Consistent marginals for the spin-½ compass sawtooth chain

Each cell n ∈ ℤ has spins aₙ and bₙ of length ½ (ħ = 1), and

H = Σₙ [aˣₙbˣₙ + bˣₙaˣₙ₊₁ + aᶻₙaᶻₙ₊₁].

Bound the ground-state energy per cell, e, by requiring a cluster's density matrix to look translation invariant.

Gaps and percentages come from the printed, rounded numbers.

On the consecutive sites a₁, b₁, a₂, b₂, a₃, b₃ (written a₁…b₃), sharing each term equally among its copies gives

K = (1/3) (aˣ₁bˣ₁ + aˣ₂bˣ₂ + aˣ₃bˣ₃) + (1/2) (bˣ₁aˣ₂ + bˣ₂aˣ₃ + aᶻ₁aᶻ₂ + aᶻ₂aᶻ₃),

whose translates add up to H. The sectors of K begin at −0.545711 for even parity of the number of steps down from all spins up and −0.545711 for odd. So e ≥ −0.54572 (bounds are verified and rounded outwards). Averaged over translations, the true state has the same reduced density matrix (marginal) on a₁…b₂ and a₂…b₃, and minimizing ⟨K⟩ under that condition raises the bound to −0.53868. To see what matters, each row below requires one more operator to have the same mean on all its copies in the cluster. Each was picked for its gain and simplicity, from up to 13 tried at that step.

operator | copies' means in the previous optimal density matrix | e ≥ | part of the full gain so far
aˣₙbˣₙ | −0.226, −0.218, −0.237 | −0.53958 | 87%
bˣₙaˣₙ₊₁ | −0.226, −0.233 | −0.53868 | 100%

The multipliers of these conditions add terms that cancel between translates. Rounded, they give the certificate

K′ = 0.2 aˣ₁bˣ₁ + 0.7 aˣ₂bˣ₂ + 0.1 aˣ₃bˣ₃ + 0.9 bˣ₁aˣ₂ + 0.1 bˣ₂aˣ₃ + 0.5 aᶻ₁aᶻ₂ + 0.5 aᶻ₂aᶻ₃.

The sectors of K′ begin at −0.53869 for even parity and −0.53869 for odd. The lowest is a root of 400λ³ + 160λ² − 93λ − 34. So e ≥ −0.53869. The last row's −0.53868 uses the multipliers before rounding, in a separate certificate.

On a₁…a₄, equal shares give −0.53868, and equal marginals on a₁…a₃ and a₂…a₄ give −0.53395.

operator | copies' means in the previous optimal density matrix | e ≥ | part of the full gain so far
aˣₙaˣₙ₊₁ | 0.239, 0.222, 0.239 | −0.53577 | 62%
aᶻₙaᶻₙ₊₁ | −0.067, −0.088, −0.067 | −0.53395 | 100%

Rounded, the multipliers of these conditions give

K″ = 0.35 aˣ₁bˣ₁ + 0.3 aˣ₂bˣ₂ + 0.35 aˣ₃bˣ₃ + 0.35 bˣ₁aˣ₂ + 0.3 bˣ₂aˣ₃ + 0.35 bˣ₃aˣ₄ + 0.4 aᶻ₁aᶻ₂ + 0.2 aᶻ₂aᶻ₃ + 0.4 aᶻ₃aᶻ₄ + 0.25 aˣ₁aˣ₂ − 0.5 aˣ₂aˣ₃ + 0.25 aˣ₃aˣ₄.

The sectors of K″ begin at −0.534103 for even parity and −0.534103 for odd. So e ≥ −0.53411. The last row's −0.53395 uses the multipliers before rounding, in a separate certificate.

Matrix-product states of bond dimension χ give e ≤ −0.5317 (χ = 2 to 32). The best product state found has −0.5000, so the correlation energy is about 0.0317. The table's three lower bounds impose no condition, equal means for the terms of H, and equal marginals. The gap from the third to −0.5317 is given relative to the correlation energy.

best cluster tried of each length | states | no condition | terms of H | marginals | gap | time
a₁b₁a₂ | 8 | −0.560 | −0.560 | −0.560 | 89% | 0.01 s
a₁…b₂ | 16 | −0.560 | −0.560 | −0.560 | 89% | 0.01 s
a₁…a₃ | 32 | −0.543 | −0.53868 | −0.53868 | 22% | 0.02 s
a₁…b₃ | 64 | −0.54572 | −0.53868 | −0.53868 | 22% | 0.03 s
a₁…a₄ | 128 | −0.53868 | −0.53395 | −0.53395 | 7.1% | 0.08 s
a₁…b₄ | 256 | −0.5410 | −0.53395 | −0.53395 | 7.1% | 0.6 s

Hence −0.53395 ≤ e ≤ −0.5317. The lower bound comes from the marginals on a₁…a₄, by a separate certificate that is not printed. On a₁…b₄, operators outside H add nothing to the digits of −0.53395.

uncertified mean | optimum on 6 spins | on 8 | trial state
aˣₙbˣₙ | −0.228 | −0.231 | −0.234
bˣₙaˣₙ₊₁ | −0.228 | −0.231 | −0.234
aᶻₙaᶻₙ₊₁ | −0.083 | −0.073 | −0.065

The optimum has entropy 1.00 bits on a₁…b₃ but 1.26 on a₁…b₂, a drop that no translation-invariant state can have. On a₁…b₄ the drop is 0.24 bits.

With coefficient g on O = aᶻₙaᶻₙ₊₁, equal marginals within a₁…a₄ and freshly optimized trial states with χ ≤ 16 give:

g | e ≥ | e ≤ | product state | gap | ⟨O⟩ at the optimum | in the trial state
0.25 | −0.501965 | −0.501955 | −0.500000 | 0.51% | −0.016 | −0.016
0.5 | −0.50800 | −0.50784 | −0.50000 | 2.0% | −0.033 | −0.032
1 | −0.53395 | −0.5317 | −0.5000 | 7.1% | −0.073 | −0.065
1.5 | −0.5821 | −0.5732 | −0.5417 | 28% | −0.120 | −0.102
2 | −0.654 | −0.636 | −0.625 | 164% | −0.163 | −0.159